Weighted cluster bounds for the Hubbard model on the star lattice at n = 1

Spin-½ electrons move on an infinite two-dimensional lattice with sites A, B, C, D, E and F in each cell. Each cell's bonds, with the far end's cell offset in brackets, are of two types:
  α (in triangles): A–B, A–C, B–C, D–E, D–F, E–F
  β (between triangles): A–D, E–B(1,0), F–C(0,1)
Each site has three bonds.

  H = −Σ_bonds t T_ij + Σ_sites U d_i,

with T_ij = Σ_σ (c†_iσ c_jσ + h.c.), n_i = n_i↑ + n_i↓ and d_i = n_i↑ n_i↓. Here t = 1 and U = 6. There is n = 1 electron per site, and e is the ground-state energy per site. How well do clusters of 2 to 8 sites, and stars, bound e from below?

Bounds are rounded outwards (lower ones down, upper ones up), and levels are rounded down unless marked “about”. Unless stated otherwise, gaps and percentages come from the printed numbers.

Single bonds. Sharing each site's terms equally among its bonds writes H as a sum of two-site operators h.
  α, 6 per cell: h = −T_12 + 2(d_1 + d_2). Its covalent and even ionic singlets form [[0, −2], [−2, 2]]. With N = 0 to 4 electrons the lowest levels are 0, −1, 1 − √5 ≥ −1.2361, 1 and 4.
  β, 3 per cell: the same h as α.
The minima add, so e ≥ [6 × (−1.2361) + 3 × (−1.2361)]/6 ≥ −1.8542.

Stars. Give each site its own terms, with μ = 3, and half of each of its bonds. Its neighbours then enter through a single orbital 2, with hopping ½√(Σt²).
  Σt² = 3 × 1², so h = −√0.75 T_12 + 6 d_1 − 3 n_1, with lowest levels 0, −1.5 − √3 ≥ −3.2321, −1.5 − 0.5√21 ≥ −3.7913, −1.5 − √3 ≥ −3.2321 and 0 for N = 0 to 4.
So e ≥ [6 × (−3.7913) + 3 × 6]/6 = −0.7913.

Upper bounds come from trial states. Uncorrelated sites, filled at random so as to minimize just the on-site terms, have energy 0. A Hartree–Fock state (local spins up to 0.43, hardly any net spin) gives e ≤ −0.4030. Separate strips holding 17/18 of the bonds, in matrix-product states of bond dimension 120, give e ≤ −0.4806. A gap is the distance from a lower bound to −0.4806, relative to the energy 0.4806 gained over the uncorrelated sites.

Anderson's clusters. Averaging a ground state over the lattice's symmetries keeps its energy and gives equivalent terms equal means. All sites are equivalent. So if a cluster operator h has the same total coefficient, for each type of term, as one cell of H − μ Σ n_i, then 6e − 6μ = ⟨h⟩, which is at least the lowest level λ of h over all sectors of particle number and Sᶻ. Each bound has its own best μ, and a cluster's means refer to a mixture of the lowest states of h with the right density. The table gives the lower bound on e when each total is shared equally, and when the shares are optimized. Sites are named by position, so B10 is site B of cell (1,0).
row | sites | shape | bonds | largest sector | equal weights | optimized | gap | seconds
(a) | A00 B00 D00 | path | 1α 1β | 9 | −1.3578 | −1.1647 | 142% | <0.1
(b) | A00 B00 C00 D00 | triangle, one dangling site | 3α 1β | 36 | −0.8895 | −0.6847 | 42% | <0.1
(c) | A00 D00 E00 F00 C01 | triangle, two dangling sites | 3α 2β | 100 | −0.7423 | −0.6457 | 34% | 0.2
(d) | A00 B00 C00 D00 E00 F00 | two triangles | 6α 1β | 400 | −0.9149 | −0.6127 | 27% | 0.4
(e) | A00 D00 E00 F00 C01 B10 | triangle, three dangling sites | 3α 3β | 400 | −0.7413 | −0.6157 | 28% | 0.3
(f) | A00 B00 C00 D00 E00 F00 C01 | two triangles, one dangling site | 6α 2β | 1225 | −0.7481 | −0.5900 | 23% | 2
(g) | A00 B00 C00 D00 E00 F00 C01 B10 | two triangles, two dangling sites | 6α 3β | 4900 | −0.7087 | −0.5732 | 19% | 5
With equal weights (d) and (f) each lose to some smaller cluster. Optimized, (b) with 4 sites beats every equal-weight row.

Number the sites as listed, from 1. Row (a) has bonds α 12, β 13. Its optimized weights, at μ = 3, round to
  h = −6 T_12 − 3 T_13 + 26.68 d_1 + 9.62 d_2 − 0.3 d_3 − 13.34 n_1 − 4.81 n_2 + 0.15 n_3.
With 0, 1, 2, … electrons the lowest levels are about 0.00, −16.86, −24.986, −24.988, −24.986, −16.86, 0.00. The proved minimum gives e ≥ [−24.9879 + 3 × 6]/6 ≥ −1.1647.

Row (c) has bonds α 23 24 34, β 12 45. Its optimized weights, at μ = 2.67, round to
  h = −3.32(T_23 + T_34)/2 − 2.68 T_24 − 3(T_12 + T_45)/2 + 3.54(d_1 + d_5)/2 + 29.79(d_2 + d_4)/2 + 2.67 d_3 − 0.2(n_1 + n_5)/2 − 14.41(n_2 + n_4)/2 − 1.41 n_3.
The levels are about 0.00, −10.69, −18.19, −19.26, −19.78, −19.894, −18.95, −16.60, −14.08, −6.66, 3.96. The proved minimum gives e ≥ [−19.8942 + 2.67 × 6]/6 = −0.6457.

Row (d) has bonds α 12 13 23 45 46 56, β 14. Its optimized weights, at μ = 2.97, round to
  h = −5.18(T_12 + T_13 + T_45 + T_46)/4 − 0.82(T_23 + T_56)/2 − 3 T_14 + 31.34(d_1 + d_4)/2 + 4.66(d_2 + d_3 + d_5 + d_6)/4 − 15.13(n_1 + n_4)/2 − 2.69(n_2 + n_3 + n_5 + n_6)/4.
The levels are about 0.00, −10.91, −18.16, −19.80, −21.33, −21.43, −21.497, −21.16, −20.48, −19.59, −18.70, −11.04, 0.36. The proved minimum gives e ≥ [−21.4974 + 2.97 × 6]/6 = −0.6129. A separate certificate, not shown, has less rounded coefficients, and its own minimum over all particle numbers gives −0.6127.

Row (g) has bonds α 12 13 23 45 46 56, β 14 58 67. In its certificate, at μ = 3.17, h is the sum over rows of the coefficient times the average of the operators.
operators | equal share | mean at equal shares (uncertified) | optimized coefficient, rounded
T_ij on α bonds, total −6:
  T_12, T_13 | 1/3 | 0.42 | −1.52
  T_23 | 1/6 | 1.31 | −0.19
  T_45, T_46 | 1/3 | 0.56 | −3.18
  T_56 | 1/6 | 0.53 | −1.11
T_ij on β bonds, total −3:
  T_14 | 1/3 | 1.22 | −2.03
  T_58, T_67 | 2/3 | 1.22 | −0.97
d_i, total 36:
  d_1 | 1/8 | 0.11 | 8.82
  d_2, d_3 | 1/4 | 0.06 | 1.1
  d_4 | 1/8 | 0.13 | 12.82
  d_5, d_6 | 1/4 | 0.10 | 12.42
  d_7, d_8 | 1/4 | 0.07 | 0.84
n_i, total −19.02:
  n_1 | 1/8 | 1.03 | −4.33
  n_2, n_3 | 1/4 | 0.96 | −0.95
  n_4 | 1/8 | 1.03 | −6.58
  n_5, n_6 | 1/4 | 1.00 | −6.81
  n_7, n_8 | 1/4 | 1.01 | −0.35
The levels are about 0.00, −8.75, −14.90, −18.76, −20.91, −21.63, −22.00, −22.26, −22.462, −22.439, −22.21, −21.83, −21.43, −19.31, −15.47, −10.22, −2.04. The proved minimum gives e ≥ [−22.4619 + 3.17 × 6]/6 ≥ −0.5737. A separate certificate with less rounded coefficients gives −0.5732. Equal weights let ⟨T_23⟩ exceed ⟨T_12⟩ by 0.89, and the optimum brings both to about 0.59.

Reweighting (g) gains 0.1355, or 59% of its gap at equal weights. By the unrounded bounds of separate runs, reweighting only T_ij gives 24% of that gain, only n_i gives 11% and only d_i gives 9%. Reweighting all but T_ij gives 29%, all but n_i gives 40% and all but d_i gives 25%.

The gap 0.0926 of (g) splits among the terms of H by the difference of their uncertified means:
term | coefficient per site | mean in the bound | in the best trial state | part of the gap
T_ij on α bonds | −1 | 0.59355 | 0.52358 | 0.070
T_ij on β bonds | −0.5 | 0.99934 | 0.73185 | 0.134
d_i | 6 | 0.08667 | 0.06814 | −0.111

Result: −0.5732 ≤ e ≤ −0.4806, a gap of 19%. The lower bound comes from the separate certificate for row (g). The best mean-field energy found, −0.4030, is too high by 0.0776 to 0.1702.